Raising a 2-RDM bound without knowing the answer: 8 electrons in 7 orbitals of the molecule CC1=NCC1 with its C2–N bond stretched to 1.70 Å

The molecule C₄H₇N (SMILES CC1=NCC1, with its heavy atoms numbered from the left), with its C2–N bond stretched from 1.28 to 1.70 Å. Bond lengths in Å: C1–C2 1.45; C1–H8 1.09. We keep 8 electrons in 7 localized RHF/6-31G orbitals, and freeze the other 30. Filled in the mean field: 1 = σ(C1–C2), 2 = σ(C1–H8), 3 = sp(N), 4 = π(C2–N). Empty: 5 = π*(C2–N), 6 = σ*(C1–H8), 7 = σ*(C1–C2).

H = Σ h_pq E_pq + ½ Σ (pq|rs)(E_pq E_rs − δ_qr E_ps), where E_pq = a_p†a_q + b_p†b_q, and a and b annihilate up and down electrons. Our bounds are for this finite model, defined by these rounded integrals, with h_pq = h_qp, (pq|rs) = (qp|rs) = (rs|pq) and all others zero. Repulsion integrals under 5 were replaced by their mean field. All energies are in millihartree.
h11 = −3390, h22 = −2925, h33 = −3090, h44 = −2701, h55 = −2594, h66 = −2039, h77 = −2336, h12 = −170, h13 = −4, h16 = −55, h17 = 18, h23 = 12, h26 = −198, h27 = −105, h36 = −13, h37 = −7, h45 = 80, h67 = −53
(11|11) = 716, (11|22) = 409, (11|33) = 218, (11|44) = 304, (11|55) = 427, (11|66) = 408, (11|77) = 652, (22|22) = 680, (22|33) = 178, (22|44) = 205, (22|55) = 248, (22|66) = 633, (22|77) = 431, (33|33) = 769, (33|44) = 482, (33|55) = 390, (33|66) = 175, (33|77) = 215, (44|44) = 454, (44|55) = 424, (44|66) = 201, (44|77) = 298, (55|55) = 488, (55|66) = 244, (55|77) = 417, (66|66) = 637, (66|77) = 431, (77|77) = 647
(12|12) = 17, (14|14) = 12, (15|15) = 30, (16|16) = 17, (17|17) = 151, (26|26) = 157, (27|27) = 22, (34|34) = 59, (35|35) = 37, (45|45) = 143, (47|47) = 7, (57|57) = 25, (67|67) = 22
(11|12) = 12, (11|16) = 7, (11|17) = −24, (11|23) = −5, (11|26) = 94, (11|27) = 32, (11|45) = 117, (11|67) = 7, (22|12) = 25, (22|16) = 24, (22|17) = 88, (22|27) = 10, (22|36) = −7, (22|45) = 40, (22|67) = 12, (33|12) = 8, (33|17) = −27, (33|27) = 8, (33|36) = 15, (33|37) = 7, (33|45) = −175, (33|67) = 5, (44|12) = 5, (44|17) = −54, (44|26) = 13, (44|27) = 12, (44|36) = 6, (44|45) = −72, (44|67) = 5, (55|17) = −92, (55|26) = 31, (55|27) = 19, (55|45) = 31, (66|12) = 17, (66|16) = 18, (66|17) = 92, (66|26) = −21, (66|36) = −7, (66|45) = 40, (66|67) = 6, (77|12) = 8, (77|23) = −5, (77|26) = 105, (77|27) = 23, (77|45) = 111
(12|16) = 15, (12|17) = 9, (12|27) = 16, (12|67) = 16, (14|15) = 19, (14|47) = −9, (14|57) = −16, (15|47) = −14, (15|57) = −26, (16|27) = 15, (16|67) = 17, (17|26) = 39, (17|27) = −5, (17|45) = −36, (26|27) = 5, (26|45) = 14, (26|67) = −7, (27|45) = 6, (27|67) = 19, (34|35) = −46, (36|45) = −5, (47|57) = 13

We want a good lower bound on the energy E of the lowest singlet, and will compare with a trial state only at the end. The variational 2-RDM (two-electron reduced density matrix) lower bound, or bootstrap, is a semidefinite program. Its unknowns are the one- and two-body moments (expectation values), and it minimizes ⟨H⟩ under conditions that the true state meets. The moments that it finds, the minimizer, need not be those of any state. They can be taken real, and averaged over spin rotations and the changes of orbitals' signs that leave H unchanged. We start with the sum rules ⟨N⟩ = 8, ⟨E_pq N⟩ = 8⟨E_pq⟩ and ⟨S²⟩ = 0, and with ⟨O†O⟩ ≥ 0 for every O that removes two electrons (the P condition), adds two (Q) or moves one (G). At each step we try further conditions, going on to larger ones, up to a limit, if none gains much. We shortlist them by their results, and from that list keep the cheapest that gains at least half as much as the best.

For orbital 1, say, α1 = a1†a1, β1 = b1†b1, α1′ = 1 − α1, n1 = E11, m1 = 2 − n1, S1 is its spin, and z1, s1 and d1 project on zero, single and double occupation. Numbers are computed in floating point unless they are called proved. Proved bounds are rounded outwards. Unproved energies and gains can be off by 1 in their last digit, as we round them so that they add up. Working uses the printed numbers, an expectation value given without working uses the unrounded moments, and a 0 may be a small number rounded.

Step 1. P, Q and G give −14658.841. We show a few of the moments, rounded, in units of 10⁻⁴.
moment | meaning | minimizer
n5 | electrons in π*(C2–N) | 1451
m4 | holes in π(C2–N) | 1439
m2 | holes in σ(C1–H8) | 194
m4n5 | holes in π(C2–N) times electrons in π*(C2–N) | 2771
m2n6 | holes in σ(C1–H8) times electrons in σ*(C1–H8) | 372
m1n7 | holes in σ(C1–C2) times electrons in σ*(C1–C2) | 307
S4·S5 | spin correlation of π(C2–N) and π*(C2–N) | −79
S5·S7 | spin correlation of π*(C2–N) and σ*(C1–C2) | −9
S1·S4 | spin correlation of σ(C1–C2) and π(C2–N) | −9
E54² | a pair from π(C2–N) to π*(C2–N) | −4927
E62² | a pair from σ(C1–H8) to σ*(C1–H8) | −1853
E71² | a pair from σ(C1–C2) to σ*(C1–C2) | −1589

Erdahl's T1 condition is ⟨O†O + OO†⟩ ≥ 0 for any sum O of products of three annihilators. The three-body terms cancel. T2 is like T1, but for products of a creator followed by two annihilators. The negative eigenvalues of the whole T1 matrix, over spin orbitals, add up to −748 in those units, with most weight on products of the orbitals 157 (15%), 246 (9%), 147 (7%) and 127 (6%). Those of T2 add up to −3915, led by 4†17 (6%), 5†45 (4%), 5†17 (4%) and 7†45 (4%).

To find the numbered tests, we scan thousands of simple inequalities at the minimizer, and pick a few that it breaks, favouring short ones with a large estimated gain.

(1) The spin of σ(C1–C2) can't pair fully with σ(C1–H8), π(C2–N) and σ*(C1–C2) at once. They have spin j ≤ 3/2, and its product with a spin ½ is at least −(j + 1)/2. So S1·(S2 + S4 + S7) ≥ −(5/4) s1.
⟨(5/4) s1 + S1·S2 + S1·S4 + S1·S7⟩ = (5/4)(13) + (−5) + (−9) + (−8) = −5.75, which is impossible.

(2) The spin of π*(C2–N) can couple to σ(C1–C2) only while that holds one electron, and S1·S5 is −¾ in a singlet and ¼ in a triplet. So S1·S5 ≤ ¼ s1.
⟨¼ s1 − S1·S5⟩ = ¼(13) − 8 = −4.75, which is impossible.

Braces limit O to some orbitals. Three sets in braces give the orbitals for each of O's three factors. Doublet or quartet limits O to that spin. We can ask that a few orbitals have a positive reduced density matrix, with only the electron numbers and spins that the other orbitals can complete. Its higher moments are new unknowns, shared with any other condition on those orbitals.
A condition's cost is its number of Lagrange multipliers: one for an equation or inequality, and r(r + 1)/2 for each spin block with r rows, which makes 3724 for P, Q and G. Its least eigenvalue is that of its matrix at the current minimizer, in the moments' units, with a row for each distinct product of operators. Its gain is the rise in the bound when we add it and solve again. A density matrix has a row for each allowed state. Higher moments are chosen to make the least eigenvalue as large as possible, even where kept conditions share them.
To search for good orbitals for a type of condition, we estimate the gains of many choices, solve with up to three of the most promising, and list the best. Other candidates may just take the orbitals of a numbered test. In all we solve with 17 conditions, and list 9.
condition | cost | least eigenvalue | gain
(1) alone | 1 | – | 0.046
(2) alone | 1 | – | 0.074
density matrix of {1,5} | 15 | −2.3 | 0.074
T2 on {1,5} | 39 | −4.0 | 0.036
T1 on {1,7}{5,7}{1,4,7} | 101 | −23 | 1.170
density matrix of {1,5,7} | 105 | −1.5 | 1.074
doublet T2 on {1,7}†{1,7}{4,5} | 136 | −33 | 0.989
density matrices of all pairs | 315 | −2.3 | 0.102
T2 on {1,4,5}†{1,7}{1,5,7} | 345 | −27 | 1.361
We keep T1 on {1,7}{5,7}{1,4,7}, and the bound rises to −14657.671.

Step 2. The unit is now 10⁻⁵. From here on we mostly pick moments that have changed a lot, or that a test below depends on.
moment | meaning | last minimizer | minimizer
z1 | σ(C1–C2) empty | 742 | 641
m2m4 | holes in σ(C1–H8) times holes in π(C2–N) | 575 | 1508
m2n5 | holes in σ(C1–H8) times electrons in π*(C2–N) | 552 | 1677
m4n6 | holes in π(C2–N) times electrons in σ*(C1–H8) | 766 | 1581
E74² | a pair from π(C2–N) to σ*(C1–C2) | 4247 | −469

The negative eigenvalues of T1 add up to −9484, led by 246 (11%), 157 (11%), 256 (9%) and 147 (8%). Those of T2 add up to −41068, led by 5†45 (4%), 4†17 (4%), 5†17 (3%) and 4†45 (3%).

(3) An odd number of electrons in σ(C1–H8), π(C2–N) and σ*(C1–H8) leaves a net spin. With Y = m2 + m4 − n6 − 1 and T = S2 + S4 + S6, Y + 2Tz is odd, so its square is at least 1, and averaging over rotations gives 3Y² + 4T² ≥ 3.
⟨Y²⟩ = ⟨1 − m2 − m4 + 3 n6 + 2 z2 + 2 z4 + 2 d6 + 2 m2m4 − 2 m2n6 − 2 m4n6⟩ = 100000 − 1983 − 14182 + 3(1976) + 2(930) + 2(6474) + 2(908) + 2(1508) − 2(3770) − 2(1581) = 98701
⟨T²⟩ = ⟨¾ s2 + ¾ s4 + ¾ s6 + 2 S2·S4 + 2 S2·S6 + 2 S4·S6⟩ = ¾(122) + ¾(1234) + ¾(161) + 2(45) + 2(−79) + 2(−96) ≈ 878
⟨3Y² + 4T² − 3⟩ = 3(98701) + 4(878) − 300000 = −385, which is impossible.

(4) This tests the amplitude for moving a pair from σ(C1–C2) to π(C2–N) with the T1 operators u = a1b1a7 and v = a4b4a7, writing (u,v) for ⟨u†v + vu†⟩.
(u,u) = ⟨α1β1α7 + α1′β1′α7′⟩ = ⟨½ n7 + z1 − ½ m1n7⟩ = ½(1480) + 641 − ½(2655) = 53.5
(v,v) = ⟨α4β4α7 + α4′β4′α7′⟩ = ⟨½ n7 + z4 − ½ m4n7⟩ = ½(1480) + 6474 − ½(960) = 6734
(u,v) = ⟨a4†b4†b1a1⟩ = ⟨½ E41²⟩ = ½(1390) = 695
For O = 10u − v, (O,O) = 100(53.5) + 6734 − 20(695) = −1816, which is impossible.

We solve with 19 conditions, and list 9.
condition | cost | least eigenvalue | gain
(4) with any coefficients | 3 | −18 | 0.040
(3) for every choice of orbitals | 35 | – | 0.016
density matrix of {1,4,7} | 105 | −6.5 | 0.320
density matrix of {2,4,6} | 105 | −7.7 | 0.037
T2 on {1,4,6}†{1}{2,5,7} | 216 | −68 | 0.301
T1 on {1,2,6,7} | 220 | −141 | 1.032
T2 on {1,4,5}†{1,7}{1,5,7} | 345 | −93 | 0.327
T2 on {1,4,7} | 423 | −79 | 0.293
doublet T2 on {5,6,7}†{6,7}{1,2,4} | 666 | −228 | 0.358
We keep T1 on {1,2,6,7}, and the bound rises to −14656.639.

Step 3.
moment | meaning | last minimizer | minimizer
m4n5 | holes in π(C2–N) times electrons in π*(C2–N) | 27230 | 27288
S1·S3 | spin correlation of σ(C1–C2) and sp(N) | 8 | 20
S1·S6 | spin correlation of σ(C1–C2) and σ*(C1–H8) | 97 | 23
S4·S6 | spin correlation of π(C2–N) and σ*(C1–H8) | −96 | −20
E21 | an electron from σ(C1–C2) to σ(C1–H8) | 268 | 354

The negative eigenvalues of T1 add up to −6265, led by 157 (14%), 246 (14%), 256 (8%) and 147 (8%). Those of T2 add up to −28708, led by 5†45 (5%), 4†17 (4%), 4†45 (4%) and 5†47 (3%).

(5) X = n5 − m3 − m4, the electrons in sp(N), π(C2–N) and π*(C2–N) less 4, takes integer values, so X² ≥ X.
⟨X⟩ = ⟨n5 − m3 − m4⟩ = 14362 − 113 − 14188 = 61
⟨X²⟩ = ⟨m3 + m4 + n5 + 2 z3 + 2 z4 + 2 d5 + 2 m3m4 − 2 m3n5 − 2 m4n5⟩ = 113 + 14188 + 14362 + 2(47) + 2(6505) + 2(6600) + 2(24) − 2(211) − 2(27288) = 17
⟨½X(X − 1)⟩ = ½(17) − ½(61) = −22, which is impossible.

(6) W = S3·S6 − 3 S1·S3 vanishes unless sp(N) has an unpaired electron. If only orbital 6 has one too, W ≥ −¾, and if only 1 has, W ≥ −¾. If both have, W is −½ in the quartet and ½ ± ½√13 in the doublets. So, rounding down, W ≥ −(11/8) s3.
⟨(11/8) s3 + S3·S6 − 3 S1·S3⟩ = (11/8)(20) + (−17) − 3(20) = −49.5, which is impossible.

T2′ extends T2 by letting each of its two squares add its own single annihilators, on any of the same orbitals, to O.
We solve with 34 conditions, and list 12. From a long list like this one we also drop some at random, but never the best of all.
condition | cost | least eigenvalue | gain
(5) alone | 1 | – | 0.010
(6) alone | 1 | – | 0.015
T2 on {1,3} | 39 | −17 | 0.010
density matrix of {3,4,5} | 105 | −1.3 | 0.032
(6) for every choice of orbitals | 210 | – | 0.019
T2′ on {1,4,7} | 606 | −55 | 0.134
doublet T2 on {5,6,7}†{6,7}{1,2,4} | 666 | −148 | 0.050
T2′ on {1,4,5,7}†{1,4,5}{4,5,7} | 2380 | −195 | 0.457
T2 on {1,4,5,7} | 2380 | −177 | 0.464
T1 on {1,2,3,4,5,7} | 2695 | −225 | 0.761
T2′ on {1,4,5,7} | 2928 | −210 | 0.510
all of T1 | 6958 | −310 | 1.103
We keep T1 on {1,2,3,4,5,7}, and the bound rises to −14655.878.

Step 4. The unit is now 10⁻⁴.
moment | meaning | last minimizer | minimizer
m1 | holes in σ(C1–C2) | 152 | 146
m1m4 | holes in σ(C1–C2) times holes in π(C2–N) | 107 | 62
m4n6 | holes in π(C2–N) times electrons in σ*(C1–H8) | 163 | 116
n5n7 | electrons in π*(C2–N) times electrons in σ*(C1–C2) | 109 | 75
E54 | an electron from π(C2–N) to π*(C2–N) | 975 | 992

The negative eigenvalues of T1 add up to −241, led by 246 (18%), 157 (17%), 256 (14%) and 147 (10%). Those of T2 add up to −1327, led by 5†45 (7%), 4†45 (5%), 5†26 (3%) and 6†56 (3%).

(7) This tests the amplitude for moving an electron from σ*(C1–H8) to σ*(C1–C2) with the T1 operators u = a1a5a7, v = a2a5a6 and w = a1a5a6.
(u,u) = ⟨α1α5α7 + α1′α5′α7′⟩ = ⟨½ m1 − ¼ m1n5 − ¼ m1n7 + ¼ n5n7 + ⅓ S1·S5 + ⅓ S1·S7 + ⅓ S5·S7⟩ = 1
(v,v) = ⟨α2α5α6 + α2′α5′α6′⟩ = ⟨½ m2 − ¼ m2n5 − ¼ m2n6 + ¼ n5n6 + ⅓ S2·S5 + ⅓ S2·S6 + ⅓ S5·S6⟩ = 5
(w,w) = ⟨α1α5α6 + α1′α5′α6′⟩ = ⟨½ m1 − ¼ m1n5 − ¼ m1n6 + ¼ n5n6 + ⅓ S1·S5 + ⅓ S1·S6 + ⅓ S5·S6⟩ = 77
(u,v) = ⟨a1†a7†a6a2⟩ = ⟨⅙ E12E76 − ⅙ E72E16⟩ = −2
(u,w) = ⟨−a7†a6α1′ + a7†a6α5⟩ = ⟨−⅙ E76m1 + ⅙ E76n5 − ⅙ E71E16 − ⅙ E56E75⟩ = 18
(v,w) = ⟨−a2†a1 + a2†a1α5 + a2†a1α6⟩ = ⟨−½ E21 + ⅙ E21n5 + ⅙ E21n6 − ⅙ E51E25 − ⅙ E61E26⟩ = 2
For O = 6u + 2v − w, (O,O) = 36(1) + 4(5) + 77 + 24(−2) − 12(18) − 4(2) = −139, which is impossible.

We solve with 9 conditions, and list 8.
condition | cost | least eigenvalue | gain
(7) alone | 1 | – | 0.016
quartet T1 | 630 | −12 | 0.082
density matrix of {1,2,6,7} | 902 | −0.11 | 0.197
T2 on {1,4,5,7}†{4,5,7}{1,2,4,5} | 3906 | −5.6 | 0.110
all of T1 | 6958 | −13 | 0.342
T2′ on {1,2,4,5,6,7}†{1,4,5,7}{1,2,4,5,7} | 14076 | −49 | 0.532
T2′ on {1,2,4,5,6,7} | 30201 | −65 | 0.837
T2′ on {1,2,3,4,5,6,7}†{4,5,6,7}{1,2,3,4,5,6} | 49329 | −68 | 0.696
We keep T2′ on {1,2,4,5,6,7}†{1,4,5,7}{1,2,4,5,7}, and the bound rises to −14655.346.

Step 5.
moment | meaning | last minimizer | minimizer
m2m4 | holes in σ(C1–H8) times holes in π(C2–N) | 114 | 31
m2n5 | holes in σ(C1–H8) times electrons in π*(C2–N) | 132 | 47
m4n6 | holes in π(C2–N) times electrons in σ*(C1–H8) | 116 | 32
E41E75 | electrons from σ(C1–C2) to π(C2–N) and from π*(C2–N) to σ*(C1–C2) | 290 | 274
E63E54 | electrons from sp(N) to σ*(C1–H8) and from π(C2–N) to π*(C2–N) | 217 | 252

The negative eigenvalues of T1 add up to −45, led by 366 (20%), 157 (10%), 236 (9%) and 246 (6%). Those of T2 add up to −267, led by 2†36 (11%), 6†26 (6%), 5†45 (5%) and 5†26 (4%).

condition | cost | least eigenvalue | gain
all of T1 | 6958 | −4.8 | 0.115
T2′ on {1,2,4,5,6,7} | 30201 | −5.0 | 0.305
all of T2 | 69874 | −8.6 | 0.351
We keep T2′ on {1,2,4,5,6,7}, and the bound rises to −14655.041.

We stop here, as the conditions' gains have become small next to their total so far.

How much is still missing? The bound has risen by 3.800, while the sum of T2's negative eigenvalues, in units of 10⁻⁴, has gone from −3915 to −20. But that sum can't see what T2 itself misses, so a small one doesn't mean a small gap. To know, we need an upper bound.
A configuration lists the number of electrons in each orbital. The upper bound comes from a trial state, here the lowest singlet eigenvector, at −14654.956. Its main configurations, with their weights rounded down, are 2222000 90.9%, 2220200 6.3%, 2221100 0.96%, 2022020 0.75%, 0222002 0.46%, 1221101 0.19%. So the gap was 3.885 and is now 0.085, with 98% of it closed.

These five additions cost 47293. Leaving out each addition in turn would lose 0.000, 0.000, 0.013, 0.000 and 0.305. So T2′ on {1,2,4,5,6,7}†{1,4,5,7}{1,2,4,5,7}, for one, could now be dropped. For comparison, P, Q and G would leave 0.580 with all of T1 at a cost of 6958, or 0.039 with all of T2′ at a cost of 74781.

For the conditions that we kept, the Lagrange multipliers write H as a constant plus terms with nonnegative expectation values (a sum-of-squares certificate, too long to print). Rounding them and the trial state, checking in exact arithmetic and rounding the result outwards proves −14655.042 ≤ E ≤ −14654.955.
Evaluating the certificate in the trial state shows where the remaining gap is, rounded so as to add up: 0.009 in Q, 0.029 in G, 0.003 in T1 on {1,2,3,4,5,7} and 0.044 in T2′ on {1,2,4,5,6,7}. The other conditions have under 0.001 each.